Free energy of a spin-1/2 Heisenberg cluster of seven sites

Quantum spins a, b, c, d, e, f, g of size 1/2 have H = ΣJ S·S′ = a·b + a·c + b·d + b·e + b·g + c·d + c·e + c·f − b·c. With ħ and Boltzmann's constant 1, bound F = −T ln Z at T = 1.

Bounds are rounded outwards (lower ones down, upper ones up), and the gaps between them come from the printed numbers.

There are 2⁷ = 128 states. With X = S(S + 1) = 3/4, the means mₙ of Hⁿ over them are m₁ = 0, m₂ = ΣJ²XX′/3 = (8×(3/4)² + (3/4)²)/3 = 27/16 and, with three triangles, abc, bcd and bce, m₃ = (2/3)ΣΠ(JX) − ΣJ³XX′/6 = (2/3)(−3×27/64) − (63/16)/6 = −3/2. Exact integer traces give the next ones as 1869/256, −15, 212343/4096, −4515/32.

Adding angular momenta, b·(a + d + e + g) ≥ −3/2, c·(a + d + e + f) ≥ −3/2 and −b·c ≥ −1/4, so H ≥ −13/4. Likewise b·(a + d + e + g) ≤ 1, c·(a + d + e + f) ≤ 1 and −b·c ≤ 3/4, so H ≤ 11/4.

Z/128 is the mean over the spectrum of φ(x) = exp(−x), whose derivatives alternate in sign. A Gauss, Radau or Lobatto rule replaces the spectrum by a few weighted nodes with the same first K moments. It fixes none, one or both of those two ends as nodes, and the others are the roots of an orthogonal polynomial. By Hermite's remainder it overestimates Z if it has a node at −13/4, and otherwise underestimates it.
K = 2: Radau gives (27/196) φ(−13/4) + (169/196) φ(27/52) ≈ 3.553 + 0.513, so F ≥ −6.255.
   Radau gives (121/148) φ(−27/44) + (27/148) φ(11/4) ≈ 1.5102 + 0.0117, so F ≤ −5.271.
K = 3: Lobatto gives (599/6200) φ(−13/4) + 0.8161 φ(21/232) + (431/4936) φ(11/4) ≈ 2.492 + 0.745 + 0.006, so F ≥ −6.029.
   Gauss, from the roots of 144x² + 128x − 243, gives 0.33814 φ(−1.8174) + 0.6619 φ(0.9285) ≈ 2.082 + 0.262, so F ≤ −5.703.
K = 4: Radau, from the roots of 6896x² − 792x − 8043, gives 0.053347 φ(−13/4) + 0.41830 φ(−1.024) + 0.52835 φ(1.139) ≈ 1.376 + 1.165 + 0.169, so F ≥ −5.849.
   Radau, from the roots of 16x² + 24x − 21, gives 0.2543 φ((−3 − √30)/4) + 0.7096 φ((−3 + √30)/4) + (3/83) φ(11/4) ≈ 2.117 + 0.382 + 0.002, so F ≤ −5.768.
K = 5: Lobatto, from the roots of 335440x² + 112008x − 404859, gives 0.045505 φ(−13/4) + 0.35064 φ(−1.2782) + 0.5895 φ(0.9443) + 0.01433 φ(11/4) ≈ 1.174 + 1.259 + 0.229 + 0.001, so F ≥ −5.832.
   Gauss, from the roots of 9584x³ + 18368x² − 25137x − 16620, gives 0.12348 φ(−2.6579) + 0.4364 φ(−0.5181) + 0.44012 φ(1.2594) ≈ 1.7616 + 0.7326 + 0.1249, so F ≤ −5.814.
K = 6: Radau, from the roots of x³ + 0.1947x² − 2.425x + 0.2741, gives 0.037211 φ(−13/4) + 0.22350 φ(−1.7082) + 0.41384 φ(0.1147) + 0.32545 φ(1.399) ≈ 0.960 + 1.234 + 0.369 + 0.080, so F ≥ −5.824.
   Radau, from the roots of x³ + 2.5792x² − 1.6288x − 2.6039, gives 0.09272 φ(−2.830) + 0.3832 φ(−0.8422) + 0.5166 φ(1.093) + 0.007481 φ(11/4) ≈ 1.571 + 0.890 + 0.173 + 0.0005, so F ≤ −5.820.

Twenty traces took <0.01 s. Gaps are relative to −T ln 128 − F, which is 0.971 at the last row's midpoint.
K | F ≥ | F ≤ | gap
6 | −5.8238 | −5.8204 | 0.35%
7 | −5.82294 | −5.82240 | 0.056%
8 | −5.822596 | −5.822524 | 0.0074%
9 | −5.8225757 | −5.8225665 | 0.00095%
10 | −5.8225705 | −5.8225692 | 0.00013%
11 | −5.82257015 | −5.82257003 | 1.2×10⁻⁵%
For the lower bound at K = 6, the bond-by-bond floor −25/4 gives −5.8360, and the floor −3.20 from a certified diagonalization gives −5.8236.

The susceptibility has χT = tr M²e^(−H/T)/Z, with M = ΣSᶻ. The same rules bound that trace, on the spectrum weighted by M², and it is divided by the opposite bound on Z. The mean of M² over all states is ΣX/3 = 7/4, that of M²H is (2/9)ΣJXX′ = 7/8, and higher powers of H give 181/64, 103/128, 9963/1024, −16233/2048. With K = 12:
T | F ≥ | F ≤ | χT ≥ | χT ≤
4 | −19.634 | −19.633 | 1.530 | 1.531
2 | −10.177 | −10.176 | 1.325 | 1.326
1 | −5.823 | −5.822 | 1.041 | 1.042
1/2 | −4.138 | −4.137 | 0.951 | 0.952
1/4 | −3.579 | −3.577 | 1.105 | 1.112